Local energies of the spin-(1, ½) Ising chain with a field along x and a field along z

Each cell n ∈ ℤ has spins aₙ and bₙ of lengths 1 and ½ (ħ = 1), and

H = Σₙ [aᶻₙbᶻₙ + bᶻₙaᶻₙ₊₁ − aˣₙ − bˣₙ − 0.5 (aᶻₙ + bᶻₙ)].

Bound the ground-state energy per cell, e, by Barta's inequality with Jastrow functions.

Bounds are rounded outwards (lower ones down, upper ones and ⟨H⟩ up), but a fraction's decimal after ≈ is rounded to the nearest. Gaps come from the printed bounds.

No off-diagonal element in the z basis is positive. The ground state is then nonnegative, so for any ψ > 0, e is an average of the local energy Hψ/ψ per cell over configurations, and at least its minimum. For spins of length s and z component m, put ψ = φ Π √binomial(2s, s + m). A step from m to m ± 1 then contributes s ∓ m in place of a square root. A pattern lists the sites in the order a₁, b₁, a₂, … and repeats. In patterns, +, 0 and − are m = 1, 0 and −1.

For φ = 1 the local energy is −1.25 on +↑, −2.75 on +↓, −1.75 on 0↑, −2.25 on −↑ and −2 on +↑+↓, and a search of all patterns finds nothing lower than −2.75.

For φ = Πₙ u^(aᶻₙ) v^((aᶻₙ)²), lowering aᶻₙ multiplies φ by u⁻¹ v^(−2aᶻₙ + 1); lowering bᶻₙ, by 1 (with the values before the move).

pattern | local energy | at u = 7/5, v = 7/5
+↑ | −0.25 − u⁻¹v⁻¹ | −0.7602
+↓ | −1.75 − u⁻¹v⁻¹ | −2.2602
0↑ | −0.75 − 0.5(u⁻¹v + uv) | −2.2300
0↓ | −0.25 − 0.5(u⁻¹v + uv) | −1.7300
−↑ | −1.25 − uv⁻¹ | −2.2500
0↑−↑ | −1 − 0.25(u⁻¹v + uv) − 0.5uv⁻¹ | −2.2400

Each piece of the local energy depends on at most two consecutive spins, so a configuration is a path through overlapping words, and the lowest is a cycle. The table shows a few, including the lowest from a search of them all, the pattern +↓, so e ≥ −443/196 ≈ −2.2602.

For φ = Πₙ u^(aᶻₙ) v^(bᶻₙ) w^((aᶻₙ)²) t^(2 (aᶻₙbᶻₙ + bᶻₙaᶻₙ₊₁)), lowering aᶻₙ multiplies φ by u⁻¹ w^(−2aᶻₙ + 1) t^(−2bᶻₙ₋₁ − 2bᶻₙ); lowering bᶻₙ, by v⁻¹ t^(−2aᶻₙ − 2aᶻₙ₊₁).

pattern | local energy | at u = 3/2, v = 10/9, w = 10/9, t = 4/5
+↑ | 0.25 − u⁻¹w⁻¹t⁻² − 0.5v⁻¹t⁻⁴ | −1.7861
+↓ | −1.25 − u⁻¹w⁻¹t² − 0.5vt⁴ | −1.8616
0↑ | −0.25 − 0.5(u⁻¹wt⁻² + v⁻¹ + uwt²) | −1.8120
0↓ | 0.25 − 0.5(u⁻¹wt² + v + uwt⁻²) | −1.8447
−↑ | −0.75 − 0.5v⁻¹t⁴ − uw⁻¹t² | −1.7983
+↓0↓ | −0.5 − 0.5(u⁻¹w⁻¹t² + vt²) − 0.25(u⁻¹wt² + uwt⁻²) | −1.8171

With words of three spins, the search finds no cycle below the pattern +↓, so e ≥ −1.8616.

A matrix-product state of bond dimension 16 gives e ≤ −1.7723. Each row below optimizes one factor for every product of z components of its type. Distances count places in the order above. The factors printed above were simplified, so a row of the same type can do better. A gap is the distance to −1.7723 as a fraction of |e| ≈ 1.7723.

products | factors | e ≥ | gap | some lowest patterns | ⟨H⟩ in ψ | time
one site | 3 | −2.248 | 27% | +↓, 0↑, −↑ | −1.575 | 0.01 s
pairs, distance ≤ 1 | 5 | −1.838 | 3.7% | +↑, +↓, 0↑ | −1.759 | 0.01 s
pairs, distance ≤ 2 | 7 | −1.806 | 1.9% | +↓, 0↑, −↑ | −1.7659 | 0.02 s
pairs, distance ≤ 3 | 9 | −1.801 | 1.6% | +↓, −↑, +↑+↓ | −1.7660 | 0.04 s
pairs, distance ≤ 4 | 11 | −1.799 | 1.5% | +↓, +↑+↓, 0↑−↑ | −1.7668 | 0.2 s
pairs, distance ≤ 5 | 13 | −1.798 | 1.5% | +↑+↓, 0↑−↑, +↑+↓+↓ | not computed | 0.7 s
degree ≤ 4, distance ≤ 1 | 7 | −1.836 | 3.6% | +↑, +↓, 0↑ | −1.760 | 0.02 s
degree ≤ 4, distance ≤ 2 | 17 | −1.785 | 0.72% | +↓, 0↑, 0↓ | −1.7711 | 0.09 s

So local energies and that state give −1.785 ≤ e ≤ −1.7723. The lower bound comes from the optimized factors of the row “degree ≤ 4, distance ≤ 2”, by a separate certificate that is not printed. For comparison, locally translation-invariant density matrices on five spins give e ≥ −1.7738 (0.08 s), a gap of 0.0015, which is 8.5 times narrower than the 0.0127 of local energies. Altogether, with those density matrices, −1.7738 ≤ e ≤ −1.7723.